The curvature of the energy in N for the spin-1/2 XXZ model on a bow tie

The bonds ⟨ij⟩ are 1–2, 1–3, 2–3, 3–4, 3–5, 4–5. H = Σ J [Δ SᵢᶻSⱼᶻ − SᵢˣSⱼˣ − SᵢʸSⱼʸ], in the sector whose total Sᶻ is N below its maximum. With E(N) the lowest eigenvalue, is G = E(N + 1) + E(N − 1) − 2E(N) positive?
  (a) N = 2; J = 4; Δ = 2
  (b) N = 2; J = 4; Δ = 4
  (c) N = 2; J = 4; Δ = 1

Bounds are rounded outwards (lower ones down, upper ones up). Percentages come from the rounded numbers as printed.

(a) Take N = 1. No off-diagonal element is positive, so by Perron–Frobenius some ground state is nonnegative and has every symmetry. Up to the site permutations (1 4 2 5) and (1 2), the amplitudes (with their weights) are ψ₁ on ↓↑↑↑↑ (4), ψ₂ on ↑↑↓↑↑ (1). The weight w counts the configurations that share an amplitude. H is symmetric for the squared norm Σ wψ², and ⟨H⟩ = Σ wψ(Hψ)/Σ wψ². On the amplitudes, H acts as
  (Hψ)₁ = 2ψ₁ − 2ψ₂
  (Hψ)₂ = −8ψ₁ − 4ψ₂
For any positive ψ, the lowest level is a weighted average of the entry-by-entry ratios Hψ/ψ, as the overlap of ψ with that nonnegative ground state shows. So the least ratio is a lower bound (Barta), while ⟨H⟩ is an upper bound. ψ = (1, 4) gives Hψ = (−6, −24), and the ratios are all equal, so E(1) = −6.

Take N = 2. The amplitudes (with their weights) are ψ₁ on ↓↓↑↑↑ (2), ψ₂ on ↓↑↓↑↑ (4), ψ₃ on ↓↑↑↓↑ (4). Now
  (Hψ)₁ = 4ψ₁ − 4ψ₂
  (Hψ)₂ = −2ψ₁ − 6ψ₂ − 4ψ₃
  (Hψ)₃ = −4ψ₂ − 8ψ₃
ψ = (4, 15, 18) gives Hψ = (−44, −170, −204), with ratios of about −11, −11.33, −11.33. The least gives E(2) ≥ −34/3 ≥ −11.3334, and ⟨H⟩ = (−352 − 10200 − 14688)/(32 + 900 + 1296) = −6310/557 ≤ −11.3285.

Take N = 3. The amplitudes (with their weights) are ψ₁ on ↓↓↓↑↑ (2), ψ₂ on ↓↓↑↓↑ (4), ψ₃ on ↓↑↓↓↑ (4). Now
  (Hψ)₁ = 4ψ₁ − 4ψ₂
  (Hψ)₂ = −2ψ₁ − 6ψ₂ − 4ψ₃
  (Hψ)₃ = −4ψ₂ − 8ψ₃
ψ = (4, 15, 18) gives Hψ = (−44, −170, −204), with ratios of about −11, −11.33, −11.33. The least gives E(3) ≥ −34/3 ≥ −11.3334, and ⟨H⟩ = (−352 − 10200 − 14688)/(32 + 900 + 1296) = −6310/557 ≤ −11.3285.

Hence G ≥ −11.3334 − 6 − 2·(−11.3285) = 5.3236 and G ≤ −11.3285 − 6 − 2·(−11.3334) = 5.3383, a range of 0.28% of the uncertified numerical value 5.329. So G > 0, and at any chemical potential μ strictly between −5.3285 and −0.0049, E − μN is lower at N = 2 than at 1 or 3.

(b) Take N = 1. Up to the site permutations (1 4 2 5) and (1 2), the amplitudes (with their weights) are ψ₁ on ↓↑↑↑↑ (4), ψ₂ on ↑↑↓↑↑ (1). Now
  (Hψ)₁ = 6ψ₁ − 2ψ₂
  (Hψ)₂ = −8ψ₁ − 8ψ₂
ψ = (2, 15) gives Hψ = (−18, −136), with ratios of about −9, −9.07. The least gives E(1) ≥ −136/15 ≥ −9.0667, and ⟨H⟩ = (−144 − 2040)/(16 + 225) = −2184/241 ≤ −9.0622.

Take N = 2. The amplitudes (with their weights) are ψ₁ on ↓↓↑↑↑ (2), ψ₂ on ↓↑↓↑↑ (4), ψ₃ on ↓↑↑↓↑ (4). Now
  (Hψ)₁ = 8ψ₁ − 4ψ₂
  (Hψ)₂ = −2ψ₁ − 10ψ₂ − 4ψ₃
  (Hψ)₃ = −4ψ₂ − 12ψ₃
ψ = (4, 22, 27) gives Hψ = (−56, −336, −412), with ratios of about −14, −15.27, −15.26. The least gives E(2) ≥ −168/11 ≥ −15.2728, and ⟨H⟩ = (−448 − 29568 − 44496)/(32 + 1936 + 2916) ≤ −15.2563.

Take N = 3. The amplitudes (with their weights) are ψ₁ on ↓↓↓↑↑ (2), ψ₂ on ↓↓↑↓↑ (4), ψ₃ on ↓↑↓↓↑ (4). Now
  (Hψ)₁ = 8ψ₁ − 4ψ₂
  (Hψ)₂ = −2ψ₁ − 10ψ₂ − 4ψ₃
  (Hψ)₃ = −4ψ₂ − 12ψ₃
ψ = (4, 22, 27) gives Hψ = (−56, −336, −412), with ratios of about −14, −15.27, −15.26. The least gives E(3) ≥ −168/11 ≥ −15.2728, and ⟨H⟩ = (−448 − 29568 − 44496)/(32 + 1936 + 2916) ≤ −15.2563.

Hence G ≥ −15.2728 − 9.0667 − 2·(−15.2563) = 6.1731 and G ≤ −15.2563 − 9.0622 − 2·(−15.2728) = 6.2271, a range of 0.87% of the numerical value 6.195. So G > 0, and at any chemical potential μ strictly between −6.1896 and −0.0165, E − μN is lower at N = 2 than at 1 or 3.

(c) Take N = 1. Up to the site permutations (1 4 2 5) and (1 2), the amplitudes (with their weights) are ψ₁ on ↓↑↑↑↑ (4), ψ₂ on ↑↑↓↑↑ (1). Now
  (Hψ)₁ = −2ψ₂
  (Hψ)₂ = −8ψ₁ − 2ψ₂
ψ = (9, 23) gives Hψ = (−46, −118), with ratios of about −5.11, −5.13. The least gives E(1) ≥ −118/23 ≥ −5.1305, and ⟨H⟩ = (−1656 − 2714)/(324 + 529) = −4370/853 ≤ −5.1230.

Take N = 2. The amplitudes (with their weights) are ψ₁ on ↓↓↑↑↑ (2), ψ₂ on ↓↑↓↑↑ (4), ψ₃ on ↓↑↑↓↑ (4). Now
  (Hψ)₁ = 2ψ₁ − 4ψ₂
  (Hψ)₂ = −2ψ₁ − 4ψ₂ − 4ψ₃
  (Hψ)₃ = −4ψ₂ − 6ψ₃
ψ = (6, 17, 20) gives Hψ = (−56, −160, −188), with ratios of about −9.33, −9.41, −9.4. The least gives E(2) ≥ −160/17 ≥ −9.4118, and ⟨H⟩ = (−672 − 10880 − 15040)/(72 + 1156 + 1600) = −6648/707 ≤ −9.4031.

Take N = 3. The amplitudes (with their weights) are ψ₁ on ↓↓↓↑↑ (2), ψ₂ on ↓↓↑↓↑ (4), ψ₃ on ↓↑↓↓↑ (4). Now
  (Hψ)₁ = 2ψ₁ − 4ψ₂
  (Hψ)₂ = −2ψ₁ − 4ψ₂ − 4ψ₃
  (Hψ)₃ = −4ψ₂ − 6ψ₃
ψ = (6, 17, 20) gives Hψ = (−56, −160, −188), with ratios of about −9.33, −9.41, −9.4. The least gives E(3) ≥ −160/17 ≥ −9.4118, and ⟨H⟩ = (−672 − 10880 − 15040)/(72 + 1156 + 1600) = −6648/707 ≤ −9.4031.

Hence G ≥ −9.4118 − 5.1305 − 2·(−9.4031) = 4.2639 and G ≤ −9.4031 − 5.123 − 2·(−9.4118) = 4.2975, a range of 0.79% of the numerical value 4.280. So G > 0, and at any chemical potential μ strictly between −4.2726 and −0.0087, E − μN is lower at N = 2 than at 1 or 3.